Ground-state bootstrap of two capacitively coupled Josephson junctions

Superconducting islands 1 and 2 and the ground, 0, are joined by the junctions 1–0 and 1–2 (area 0.5). A junction of the default area, 1, has capacitance C and Josephson energy 15, in units of e²/2C. A further capacitance C joins each of 1–0 and 2–0. H = 4nᵀc⁻¹n + V, where c is the capacitance matrix in units of C, nⱼ = −i ∂/∂φⱼ counts Cooper pairs, with no cut-off, and
  V = −15 cos φ₁ − 7.5 cos(φ₁ − φ₂).
Bound the ground energy E₀ on both sides.

Bounds, including derived ones, are rounded outwards (lower ones down, upper ones up). Gaps and growth factors come from the printed numbers.

Here c = [2.5, −0.5; −0.5, 1.5], so the charging energy is (12n₁² + 8n₁n₂ + 20n₂²)/7. The ground state is invariant under (φ₁, φ₂) → (−φ₁, −φ₂). For an angle θ, write i[H, θ] = 2κm with [θ, m] = i, and V′ = i[m, V]. The stationarity of m sin tθ is the recursion 2κt⟨m cos tθ m⟩ = ⟨V′ sin tθ⟩ − ½κt³⟨cos tθ⟩. For instance, at t = 1:
  θ = φ₁: κ = 12/7, m = (3n₁ + n₂)/3, V′ = 15 sin φ₁ + 5 sin(φ₁ − φ₂)
    ⟨m cos θ m⟩ = (105 − 12⟨cos φ₁⟩ + 35⟨cos φ₂⟩ − 105⟨cos 2φ₁⟩ − 35⟨cos(2φ₁ − φ₂)⟩)/48
  θ = φ₁ − φ₂: κ = 24/7, m = (n₁ − 2n₂)/3, V′ = 5 sin φ₁ + 7.5 sin(φ₁ − φ₂)
    ⟨m cos θ m⟩ = (105 + 70⟨cos φ₂⟩ − 48⟨cos(φ₁ − φ₂)⟩ − 70⟨cos(2φ₁ − φ₂)⟩ − 105⟨cos(2φ₁ − 2φ₂)⟩)/192

For a real periodic F, H is the local energy ε = (H exp F)/exp F plus a positive form in the operators ∂ⱼ − ∂ⱼF. Take
  F = 1.7 cos φ₁ + 0.8 cos(φ₁ − φ₂)
  ∂₁F = −1.7 sin φ₁ − 0.8 sin(φ₁ − φ₂)
  ∂₂F = 0.8 sin(φ₁ − φ₂)
  ε = (−1251 − 4230 cos φ₁ − 544 cos φ₂ + 867 cos 2φ₁ − 1665 cos(φ₁ − φ₂) + 544 cos(2φ₁ − φ₂) + 384 cos(2φ₁ − 2φ₂))/350
A sum of squares proves ε ≥ −17.3, so E₀ ≥ −17.3. With more harmonics,
  F = 2.38 cos φ₁ + 0.33 cos φ₂ − 0.13 cos 2φ₁ + 0.9 cos(φ₁ − φ₂) − 0.02 cos(2φ₁ − φ₂) − 0.04 cos(2φ₁ − 2φ₂)
  ε = (−226441 − 365952 cos φ₁ − 53456 cos φ₂ + 139128 cos 2φ₁ + 25068 cos(φ₁ + φ₂) − 156808 cos(φ₁ − φ₂) + 4613 cos 2φ₂ − 37128 cos 3φ₁ − 1716 cos(2φ₁ + φ₂) + 84308 cos(2φ₁ − φ₂) + 31376 cos(φ₁ − 2φ₂) + 2028 cos 4φ₁ − 14120 cos(3φ₁ − φ₂) + 29004 cos(2φ₁ − 2φ₂) + 520 cos(4φ₁ − φ₂) − 10496 cos(3φ₁ − 2φ₂) − 2112 cos(2φ₁ − 3φ₂) + 884 cos(4φ₁ − 2φ₂) − 8640 cos(3φ₁ − 3φ₂) + 256 cos(4φ₁ − 3φ₂) + 384 cos(4φ₁ − 4φ₂))/35000
Now ε ≥ −16.2, so E₀ ≥ −16.2.

At level L, an operator O combines products of up to L of V's exponentials, and of up to L − 1 with one nⱼ. Every state has ⟨O†O⟩ ≥ 0, and the ground state is stationary and has ⟨O†[H, O]⟩ ≥ 0 too. The least and greatest ⟨H⟩ that they allow bound E₀, by exactly checked semidefinite duals. The gap is from the lower bound to the best trial energy, relative to the zero-point energy, E₀ − min V ≈ 6.63.

L | operators | lower, from ⟨O†O⟩ alone | lower | upper | gap | seconds
1 | 7 | −16.42 | −16.33 | none | 0.070 | 0.06
2 | 23 | −15.900 | −15.8752 | −14.58 | 0.0014 | 0.1
3 | 51 | −15.8727 | −15.86611 | −15.777 | 3.0×10⁻⁵ | 0.9
4 | 91 | −15.8681 | −15.8659175 | −15.833 | 1.1×10⁻⁶ | 7

Trial states give E₀ ≤ −15.30 (a product state) and E₀ ≤ −15.8659099 (all |nⱼ| ≤ 15). With constraints left out at level 2:

restriction | lower | distance from the best trial energy grows by
no exponential multiplies an nⱼ | −15.962 | ×10
only multiples of one term's angle | −15.877 | ×1.2
⟨O†[H, O]⟩ ≥ 0 only at level 1, stationarity kept | −15.899 | ×3.6
no product of two exponentials | −15.919 | ×5.7
no new operator uses φ₁ | −16.04 | ×19

The constraints bound other means too. The last two columns are uncertified.

mean of | certified at level 2, with ⟨H⟩ ≤ the trial energy | an optimum of ⟨O†O⟩ ≥ 0 at level 1 | product state
cos φ₁ | [0.8827, 0.8839] | 0.88 | 0.90
cos(φ₁ − φ₂) | [0.7623, 0.7704] | 0.77 | 0.69
n₁² | [1.2070, 1.2152] | 1.04 | 1.16
n₁n₂ | [−0.323, −0.310] | −0.24 | 0 within 10⁻⁴
n₂² | [0.486, 0.510] | 0.39 | 0.47

O = −sin φ₁ + 0.8 sin(φ₁ − φ₂) has zero mean, ⟨O[H, O]⟩ ≤ 1.628 and ⟨O²⟩ ≥ 0.302, so E₁ − E₀ ≤ 5.391 (diagonalization gives 4.727). The harmonic approximation min V + ½Σω, with min V ≈ −22.5 and ω ≈ 5.21, 8.70, gives −15.545, which is provably too high.